The Neumann gap of a polyomino of 23 squares

· · A B C · ·
D E F · G H I
J K L M N · ·
· · O P Q · ·
· R S · · · ·
T U V · · · ·
W · · · · · ·

With ∂ψ/∂n = 0 on the boundary of these 23 unit squares, the continuum −∇² has λ₁ = 0. Bound λ₂. Where does the comparison with a graph lose?

Bounds are rounded outwards (lower ones down, upper ones up). Widths come from the printed bounds.

Let m be the mean of ψ on a square. Over adjacent pairs, Σ(m − m′)² ≤ ∫|∇ψ|², and the variance within the squares is at most ∫|∇ψ|²/π². Adding the variances between and within them gives 1/λ₂ ≤ 1/a + 1/π², where a is the gap of the squares' graph Laplacian.

Dropping CG, DJ, EK, OP, PQ and UV leaves a tree. Join every pair of squares by its path. By Cauchy–Schwarz, 23/a is at most the largest total length of the paths through one link.

link | smaller side | sizes | each side's summed distances to it | total length
LO | ORSTUVW | 7, 16 | 17, 38 | 7×16 + 16×17 + 7×38 = 650
LM | GHIMNPQ | 7, 16 | 13, 42 | 7×16 + 16×13 + 7×42 = 614
OS | RSTUVW | 6, 17 | 11, 54 | 6×17 + 17×11 + 6×54 = 613
FL | ABCDEF | 6, 17 | 9, 47 | 6×17 + 17×9 + 6×47 = 537
MN | GHINQ | 5, 18 | 7, 59 | 5×18 + 18×7 + 5×59 = 511
RS | RTUW | 4, 19 | 6, 72 | 4×19 + 19×6 + 4×72 = 478
RU | TUW | 3, 20 | 3, 91 | 3×20 + 20×3 + 3×91 = 393
GN | GHI | 3, 20 | 3, 78 | 3×20 + 20×3 + 3×78 = 354
AF | ABC | 3, 20 | 3, 67 | 3×20 + 20×3 + 3×67 = 321
TU | TW | 2, 21 | 1, 111 | 2×21 + 21×1 + 2×111 = 285
GH | HI | 2, 21 | 1, 98 | 2×21 + 21×1 + 2×98 = 259
AB | BC | 2, 21 | 1, 87 | 2×21 + 21×1 + 2×87 = 237
EF | DE | 2, 21 | 1, 70 | 2×21 + 21×1 + 2×70 = 203
KL | JK | 2, 21 | 1, 59 | 2×21 + 21×1 + 2×59 = 181
TW | W | 1, 22 | 0, 132 | 22 + 132 = 154
HI | I | 1, 22 | 0, 119 | 22 + 119 = 141
BC | C | 1, 22 | 0, 108 | 22 + 108 = 130
DE | D | 1, 22 | 0, 91 | 22 + 91 = 113
NQ | Q | 1, 22 | 0, 83 | 22 + 83 = 105
SV | V | 1, 22 | 0, 81 | 22 + 81 = 103
JK | J | 1, 22 | 0, 80 | 22 + 80 = 102
MP | P | 1, 22 | 0, 70 | 22 + 70 = 92

So a ≥ 23/650 and λ₂ ≥ 0.0352. The full Laplacian has the diagonal (2, 2, 2, 2, 3, 3, 3, 2, 1, 2, 3, 4, 3, 3, 3, 3, 2, 2, 3, 2, 3, 2, 1). With 0.0868 taken off it, the pivots are 1.91, 1.39, 1.19, 1.91, 2.39, 1.66, 2.02, 1.42, 0.208, 1.25, 1.07, 1.37, 2.18, 0.675, 1.06, −1.97, 7.66, 1.91, 2.22, 1.91, 1.74, 0.587, 0.00021. Only P's is negative, so a > 0.0868 and λ₂ ≥ 0.0860. From above, try a bilinear ψ with these corner values:

  ·   ·  −8  −9  −9 −10   ·   ·
 −7  −7  −7  −8  −9  −9 −11 −12
 −7  −6  −5  −5  −6  −8 −11 −12
 −7  −6  −2  −1  −4  −5   ·   ·
  ·  15  10   4  −2  −4   ·   ·
 21  18  15  14   ·   ·   ·   ·
 22  21  17  16   ·   ·   ·   ·
 23  23   ·   ·   ·   ·   ·   ·

Summed from A to W, ∫|∇ψ|² = (12 + 4 + 4 + 4 + 16 + 40 + 34 + 40 + 6 + 6 + 60 + 76 + 82 + 52 + 520 + 204 + 28 + 196 + 436 + 52 + 112 + 30 + 16)/6 = 1015/3, ∫ψ² = (2310 + 2758 + 3082 + 1642 + 1414 + 1426 + 2320 + 3442 + 4764 + 1524 + 840 + 418 + 616 + 1216 + 520 + 120 + 520 + 7666 + 4372 + 15154 + 11398 + 8664 + 17830)/36 = 23504/9 and ∫ψ = 3/4. Without its mean, ψ gives λ₂ ≤ 0.130. On triangles of diameter h, Crouzeix–Raviart elements with Liu's correction, and conforming linear ones, give these lower and upper bounds:

h | edges | lower | upper | width/upper | time
1 | 156 | 0.097 | 0.131 | 26% | 8 ms
1/2 | 588 | 0.105 | 0.119 | 12% | 20 ms
1/4 | 2280 | 0.1094 | 0.1147 | 4.6% | 30 ms
1/8 | 8976 | 0.1109 | 0.1130 | 1.9% | 0.3 s (also bounding λ₃ to λ₆)

Test each step on an accurate normalized trial state, of energy 0.1119 (uncertified). Its Σ(m − m′)² is 0.0874, which is 78% of that energy. Its means carry 99.2% of the norm, and their Rayleigh quotient on the graph is 0.0881, against a ≈ 0.0868. The largest jumps in m are 0.16 at OS, 0.11 at LO, 0.086 at SV and 0.075 at RS.